A quantum Hall bilayer at total filling 2/5 of the n = 1 Landau level, with Yukawa repulsion

Spin-polarized electrons, half in each of two infinite planes, are confined to the n = 1 Landau level, at total filling ν = 2/5, with no tunnelling. Lengths are in magnetic lengths ℓ, and energies in e²/ℓ. The pair potential is v(r) = exp(−1.5r)/r, with transform v̂(k) = 2π/√(k² + 2.25). The level's form factor is F = 1 − (1/2)x, with x = k². Between the layers it is v_o = v(√(r² + d²)), for separations d = 0.3, 0.8 and 2. We bound ε, the least interaction energy per particle less the uniform mean field, in this projected model.

Bounds are rounded outwards: lower ones and their terms down, and upper ones (the trial states' energies) up. Gaps and percentages come from the printed numbers.

A particle has on average aₘ ≥ 0 partners of relative angular momentum m in its own layer, and bₘ ≥ 0 in the other. The guiding centres Rⱼ have three nonnegative structure factors s = ⟨|Σⱼσⱼ exp(ik·Rⱼ)|²⟩/N, averaged over angles. In s₊, σ = 1 and the mean density's peak is removed; in s₋, σ = ±1 by layer; and in sₓ, σ flips the layer. With [f] = ∫s f exp(−x/2) dx, x = k² and Laguerre's Lₘ(x),

aₘ = 2/5 − 2(−1)ᵐ + ([Lₘ]₊ + [Lₘ]₋)/2, bₘ = 2/5 + ([Lₘ]₊ − [Lₘ]₋)/2, [Lₘ]ₓ = (−1)ᵐ(2 − bₘ).

The last relation holds because swapping a pair's labels is, by the statistics, swapping its positions. Likewise aₘ = 0 for even m. With U_± = F²(v̂ ± v̂_o)/(8π), ε = ε₀ + ([U₊]₊ + [U₋]₋)/2, where ε₀ = −½∫(U₊ + U₋) exp(−x/2) dx = −0.200617, rounded down. Since s ≥ 0, any W ≤ U has [W] ≤ [U], and any Y ≥ 0 has [Y] ≥ 0. A certificate is a W whose moment the constraints bound from below. Interval arithmetic proves each inequality for all x > 0.

d = 0.3.
W₊ = 0.063L₀ + 0.002L₁ + 0.0595L₂ + 0.008L₃ = 0.1325 − 0.145x + 0.0835x²/2 − 0.008x³/6 ≤ U₊
W₋ = 0.028L₀ + 0.002L₁ + 0.0255L₂ + 0.002L₃ = 0.0575 − 0.059x + 0.0315x²/2 − 0.002x³/6 ≤ U₋
Y = 0.001L₀ ≥ 0

x | 0.5 | 1 | 1.5 | 2.3 | 4 | 6.8 | 9.3 | 15
U₊ | 0.1364 | 0.0549 | 0.0126 | 0.0040 | 0.1472 | 0.6728 | 1.334 | 3.275
W₊ | 0.0703 | 0.0279 | 0.0044 | 0.0036 | 0.1352 | 0.6578 | 1.322 | 2.851
U₋ | 0.0332 | 0.0145 | 0.0036 | 0.0012 | 0.0528 | 0.2845 | 0.6265 | 1.812
W₋ | 0.0319 | 0.0139 | 0.0033 | 0.0011 | 0.0522 | 0.2798 | 0.6029 | 1.591
Y | 0.0010 | 0.0010 | 0.0010 | 0.0010 | 0.0010 | 0.0010 | 0.0010 | 0.0010

So [W₊]₊ + [W₋]₋ − [Y]ₓ = 0.322 − 0.265ν + 0.036b₀ + 0.004a₁ + 0.034b₂ + 0.01a₃ + 0.006b₃, and ε ≥ −0.20062 + 0.10800 = −0.09262.

d = 0.8.
W₊ = 0.0565L₀ + 0.007L₁ + 0.048L₂ + 0.007L₃ = 0.1185 − 0.124x + 0.069x²/2 − 0.007x³/6 ≤ U₊
W₋ = 0.0485L₀ + 0.007L₁ + 0.041L₂ + 0.005L₃ = 0.1015 − 0.104x + 0.056x²/2 − 0.005x³/6 ≤ U₋
Y = 0.001L₀ ≥ 0

x | 0.5 | 1 | 1.6 | 2 | 4 | 6.9 | 8.9 | 15
U₊ | 0.1073 | 0.0429 | 0.0062 | 0 | 0.1135 | 0.5402 | 0.9528 | 2.635
W₊ | 0.0650 | 0.0278 | 0.0036 | −0.0008 | 0.0998 | 0.5222 | 0.9252 | 2.084
U₋ | 0.0623 | 0.0265 | 0.0040 | 0 | 0.0865 | 0.4520 | 0.8295 | 2.451
W₋ | 0.0564 | 0.0247 | 0.0034 | −0.0012 | 0.0802 | 0.4432 | 0.8063 | 2.029
Y | 0.0010 | 0.0010 | 0.0010 | 0.0010 | 0.0010 | 0.0010 | 0.0010 | 0.0010

So [W₊]₊ + [W₋]₋ − [Y]ₓ = 0.334 − 0.237ν + 0.009b₀ + 0.014a₁ + 0.007b₂ + 0.012a₃ + 0.002b₃, and ε ≥ −0.20062 + 0.11960 = −0.08102.

d = 2.
W₊ = 0.055L₀ + 0.01L₁ + 0.045L₂ + 0.005L₃ = 0.115 − 0.115x + 0.06x²/2 − 0.005x³/6 ≤ U₊
W₋ = W₊ ≤ U₋

x | 0.5 | 1 | 1.7 | 1.8 | 4 | 7.5 | 7.8 | 10
U₊ | 0.08788 | 0.03561 | 0.00288 | 0.00126 | 0.1007 | 0.6067 | 0.6644 | 1.144
W₊ | 0.06490 | 0.02917 | 0.00211 | 0.00034 | 0.08167 | 0.5884 | 0.6477 | 1.132
U₋ | 0.08172 | 0.03373 | 0.00278 | 0.00122 | 0.09933 | 0.6043 | 0.6620 | 1.142

So [W₊]₊ + [W₋]₋ = 0.34 − 0.23ν + 0.02a₁ + 0.01a₃, and ε ≥ −0.200617 + 0.124000 = −0.076617.

Upper bounds come from Hartree–Fock states. In a coherent one every electron is in the layers' even superposition, and in a staggered one each layer has its own shifted copy of the pattern. One crystal with nearly the same aₘ as another is left out.

State | d = 0.3 | d = 0.8 | d = 2
coherent uniform occupation | −0.0596 | −0.0467 | −0.04083
coherent stripes | −0.0744 (period 4.9) | −0.0585 (period 4.9) | −0.04945 (period 4.9)
coherent triangular Wigner crystal | −0.0722 | −0.0569 | −0.04821
coherent triangular crystal of 2-particle bubbles | −0.0754 | −0.0593 | −0.05004
coherent triangular crystal of 3-particle bubbles | −0.0697 | −0.0548 | −0.04676
staggered stripes | −0.0724 (period 9.8) | −0.0563 (period 5.3) | −0.05666 (period 4.9)
staggered triangular Wigner crystal | −0.0624 | −0.0623 | −0.06223
staggered square Wigner crystal | −0.0655 | −0.0627 | −0.06122
staggered square crystal of 2-particle bubbles | −0.0702 | −0.0571 | –

Optimized lower bounds follow, first from the pair constraints up to a given m, and last with one group of them left out.

Constraints | d = 0.3 | d = 0.8 | d = 2 | Time
s ≥ 0 alone | −0.2007 | −0.2007 | −0.20062 | –
m ≤ 1 | −0.2007 | −0.2007 | −0.20062 | 0.06 s
m ≤ 3 | −0.0900 | −0.0763 | −0.07217 | 0.1 s
m ≤ 5 | −0.0893 | −0.0731 | −0.06644 | 0.1 s
m ≤ 7 | −0.0893 | −0.0731 | −0.06601 | 0.2 s
m ≤ 11 | −0.0891 | −0.0730 | −0.06597 | 0.4 s
m ≤ 15 | −0.0890 | −0.0728 | −0.06594 | 0.6 s
m ≤ 19 | −0.0890 | −0.0728 | −0.06591 | 0.7 s
m ≤ 19 without the statistics' zeros | −0.0891 | −0.0729 | −0.06597 | –
m ≤ 18 without aₘ ≥ 0 | −0.0976 | −0.0878 | −0.08594 | –
m ≤ 19 without bₘ ≥ 0 | −0.1219 | −0.0795 | −0.06620 | –
m ≤ 19 without sₓ ≥ 0 | −0.0890 | −0.0728 | −0.06591 | –

With gaps relative to the best trial energy:
At d = 0.3, −0.0890 ≤ ε ≤ −0.0754 (18%).
At d = 0.8, −0.0728 ≤ ε ≤ −0.0627 (16%).
At d = 2, −0.06591 ≤ ε ≤ −0.06223 (5.9%).

The first amplitudes at the relaxations' optima are uncertified, and 0 means under 0.0005.

m | 0 | 1 | 2 | 3 | 4 | 5 | 6 | 7
pseudopotential Vₘ in a layer | 0.147 | 0.0375 | 0.109 | 0.0239 | 0.00855 | 0.00366 | 0.00174 | 0.000887
d = 0.3, Vₘ across | 0.0886 | 0.0326 | 0.0564 | 0.0200 | 0.00785 | 0.00346 | 0.00167 | 0.000857
d = 0.3, aₘ | 0 | 0 | 0 | 0 | 0 | 1.91 | 0 | 0.19
d = 0.3, bₘ | 0 | 0.59 | 0 | 0 | 0 | 3.48 | 0.97 | 0
d = 0.8, Vₘ across | 0.0386 | 0.0192 | 0.0210 | 0.0109 | 0.00520 | 0.00255 | 0.00131 | 0.000702
d = 0.8, aₘ | 0 | 0 | 0 | 0 | 0 | 0 | 0 | 3.57
d = 0.8, bₘ | 0 | 0.77 | 0 | 0 | 0 | 3.92 | 0 | 0
d = 2, Vₘ across | 0.00551 | 0.00355 | 0.00273 | 0.00184 | 0.00115 | 0.000698 | 0.000422 | 0.000258
d = 2, aₘ | 0 | 0 | 0 | 0 | 0 | 0 | 0 | 1.18
d = 2, bₘ | 0 | 1.05 | 0 | 0 | 0 | 2.44 | 0.88 | 0